Two-electron density-matrix bounds for quartet ZnB, (3e, 6o)

The bond length is set to 1.92 Å. H is the Coulomb Hamiltonian of 3 electrons in the 6 natural orbitals of a ⁴A₂ CASSCF/cc-pVDZ solution, with 16 inner orbitals (9 a₁, 1 a₂, 3 b₁, 3 b₂) kept full. This finite model is defined by its integrals in double precision, and its lower bounds say nothing about the continuum.

Orbitals (C2v labels; main atomic weights):
1 (b₁), 2 (b₂): π; B 2p 85%, Zn 4p 15%
3 (a₁): mixed σ; B 2s 38%, Zn 4s 31%, B 2p 28%
4 (a₁): nonbonding σ; B 2p 50%, Zn 4p 22%
5 (b₁), 6 (b₂): π*; Zn 4p 78%, B 2p 16%

The determinant Φ with occupations |111000⟩ and unpaired spins up lies at −1802.3312 hartree. E is H's lowest quartet eigenvalue, in millihartree (mEh) from there, and −E will be called the correlation energy. How closely does each positivity condition bound E, and what does it forbid?

Energy bounds are rounded outwards (lower ones down, upper ones up). The gaps and percentages that follow come from the printed numbers, and are rounded up where marked ≤ and down where marked ≥.

⟨H⟩ is linear in the one- and two-electron density matrices (the moments), so its minimum under conditions that every state obeys is a lower bound, here certified in interval arithmetic. The minimizing moments are called the optimum. With annihilators a, occupations n = a†a and their total N, ⟨B†B⟩ ≥ 0 for any linear combination B of monomials aa (D), a†a† (Q) or a†a (G). For aaa (T1), the three-electron terms cancel in ⟨B†B + BB†⟩ ≥ 0. With S_z = S = 3/2, the sum rules are ⟨X(N↑ − 3)⟩ = ⟨XN↓⟩ = ⟨XS₊⟩ = 0 for X = 1 or a†a. They fix 3 ↑↑, 0 ↑↓ and 0 ↓↓ electron pairs, and 3, 18 and 15 hole pairs. The 276 distinct moments fill blocks of these sizes.
operators | A₁ | A₂ | B₁ | B₂
D, Q, ΔS_z = 0 | 12 | 8 | 8 | 8
D, Q, ΔS_z = ±1 | 3 | 4 | 4 | 4
G, ΔS_z = 0 | 24 | 16 | 16 | 16
G, ΔS_z = ±1 | 12 | 8 | 8 | 8
T1, ΔS_z = ±1/2 | 22 | 24 | 22 | 22
T1, ΔS_z = ±3/2 | 4 | 8 | 4 | 4

H couples Φ by V = 64 mEh to a function with occupations |010110⟩ that lies Δ = 442 above it, so those two alone reach about Δ/2 − √(V² + Δ²/4) = −9.1. Full CI (8 ⁴A₂ functions) gives a state Ψ with the leading weights |111000⟩ 0.966, |010110⟩ 0.012, |100101⟩ 0.012, |001011⟩ 0.0090 and occupations 0.978, 0.978, 0.975, 0.025, 0.022, 0.022. Ψ proves E ≤ −19.9678 and is numerically exact, so a lower bound's gap to that is its own slack. Among cheaper upper bounds, CISD (7 functions) gives −19.841, with excitations counted by orbital occupations.

In the ladder, Pauli caps each spin orbital at one electron. An eigenvalue is the least value of a condition's mean square over B with coefficients of norm 1, and the last column has those below −10⁻⁵ of the next two conditions, at each optimum.
conditions | E ≥ | gap | gap over −E | seconds | eigenvalues
D | −102.9 | 82.9322 | 415% | 0.07 | Q −0.50, G −0.97
D+Pauli | −57.3 | 37.3322 | 187% | 0.08 | Q −0.11, G −0.23
DQ | −47.0 | 27.0322 | 135% | 0.1 | G −0.15, T1 −0.15
DG | −20.478 | 0.5102 | 2.6% | 0.1 | Q −0.00002, T1 −0.0020
DQG | −20.478 | 0.5102 | 2.6% | 0.2 | T1 −0.0020
DQG+T1 | −19.9679 | 0.0001 | ≤ 0.00051% | 0.3 | –

The D+Pauli optimum violates Q, for example on orbitals 3 [mixed σ] and 4 [nonbonding σ]. For B = a†₃↑a†₄↑, B†B = (1−n₃↑)(1−n₄↑) = 1 − n₃↑ − n₄↑ + n₃↑n₄↑ has the rounded mean 0.000 in Ψ, but −0.108 in that optimum. In all, Q closes 28% of the D+Pauli gap. Imposing this inequality alone gives E ≥ −52.7, or 45% of the gain from Q. All of Q on these 2 orbitals gives E ≥ −52.7, or 45% of that gain.

The DQ optimum violates G, for example on orbitals 1, 2 [π], 3 [mixed σ], 4 [nonbonding σ] and 5, 6 [π*]. Take B₁ = a†₆↑a₂↑, B₂ = a†₅↑a₁↑ and B₃ = a†₃↑a₄↑.
rounded mean of | Ψ | DQ
B₁†B₁ = n₂↑(1−n₆↑) = n₂↑ − n₂↑n₆↑ | 0.978 | 0.938
B₂†B₂ = n₁↑(1−n₅↑) = n₁↑ − n₁↑n₅↑ | 0.978 | 0.938
B₃†B₃ = (1−n₃↑)n₄↑ = n₄↑ − n₃↑n₄↑ | 0.025 | 0.061
B₁†B₂ = a†₂↑a₆↑a†₅↑a₁↑ = −a†₂↑a†₅↑a₆↑a₁↑ | 0.012 | 0.001
B₁†B₃ = a†₂↑a₆↑a†₃↑a₄↑ = −a†₂↑a†₃↑a₆↑a₄↑ | −0.109 | −0.239
B₂†B₃ = a†₁↑a₅↑a†₃↑a₄↑ = −a†₁↑a†₃↑a₅↑a₄↑ | −0.109 | −0.239
For B = B₁ + B₂ + 3B₃, the last column gives ⟨B†B⟩ = 0.938 + 0.938 + 9×0.061 + 2×0.001 − 6×0.239 − 6×0.239 = −0.441, against 0.897 in Ψ. In all, G closes 98% of the DQ gap. Imposing this 3×3 block alone gives E ≥ −38.69, or 31% of the gain from G.

Q adds next to nothing to DG.

The DQG optimum violates T1, for example on orbitals 1, 2 [π], 3 [mixed σ] and 5, 6 [π*]. Take B₁ = a₃↑a₂↑a₁↑ and B₂ = a₆↑a₅↑a₃↑ (braces are anticommutators).
rounded mean of | Ψ | DQG
{B₁†, B₁} = n₁↑n₂↑n₃↑ + (1−n₁↑)(1−n₂↑)(1−n₃↑) = 1 − n₁↑ − n₂↑ − n₃↑ + n₁↑n₂↑ + n₁↑n₃↑ + n₂↑n₃↑ | 0.9662 | 0.9643
{B₂†, B₂} = n₃↑n₅↑n₆↑ + (1−n₃↑)(1−n₅↑)(1−n₆↑) | 0.0090 | 0.0096
{B₁†, B₂} = [n₃↑ + (1−n₃↑)]a†₁↑a†₂↑a₆↑a₅↑ = a†₁↑a†₂↑a₆↑a₅↑ | −0.0934 | −0.0988
For B = B₁ + 9B₂, the last column gives ⟨B†B + BB†⟩ = 0.9643 + 81×0.0096 − 18×0.0988 = −0.0365, against 0.0140 in Ψ. In all, T1 closes 99.98% of the DQG gap. Imposing this 2×2 block alone gives E ≥ −20.426, or 10% of the gain from T1. All of T1 on these 5 orbitals gives E ≥ −20.426, or 10% of that gain.

The optima's moments, here and above, are uncertified. In this selection, n with no arrow counts both spins, and S is an orbital's spin.
rounded mean of | Ψ | DQG+T1 | DQG | DQ
n₁, n₂ | 0.978 | 0.978 | 0.977 | 0.938
n₃ | 0.975 | 0.975 | 0.973 | 0.939
n₄ | 0.025 | 0.025 | 0.027 | 0.061
n₅, n₆ | 0.022 | 0.022 | 0.023 | 0.062
S₁·S₂ | 0.242 | 0.242 | 0.241 | 0.234

So −19.9679 ≤ E ≤ −19.9678. CISD provably holds at least 19.841/20.478 ≥ 96.8% of the correlation energy by DQG, and 19.841/19.9679 ≥ 99.3% by DQG+T1.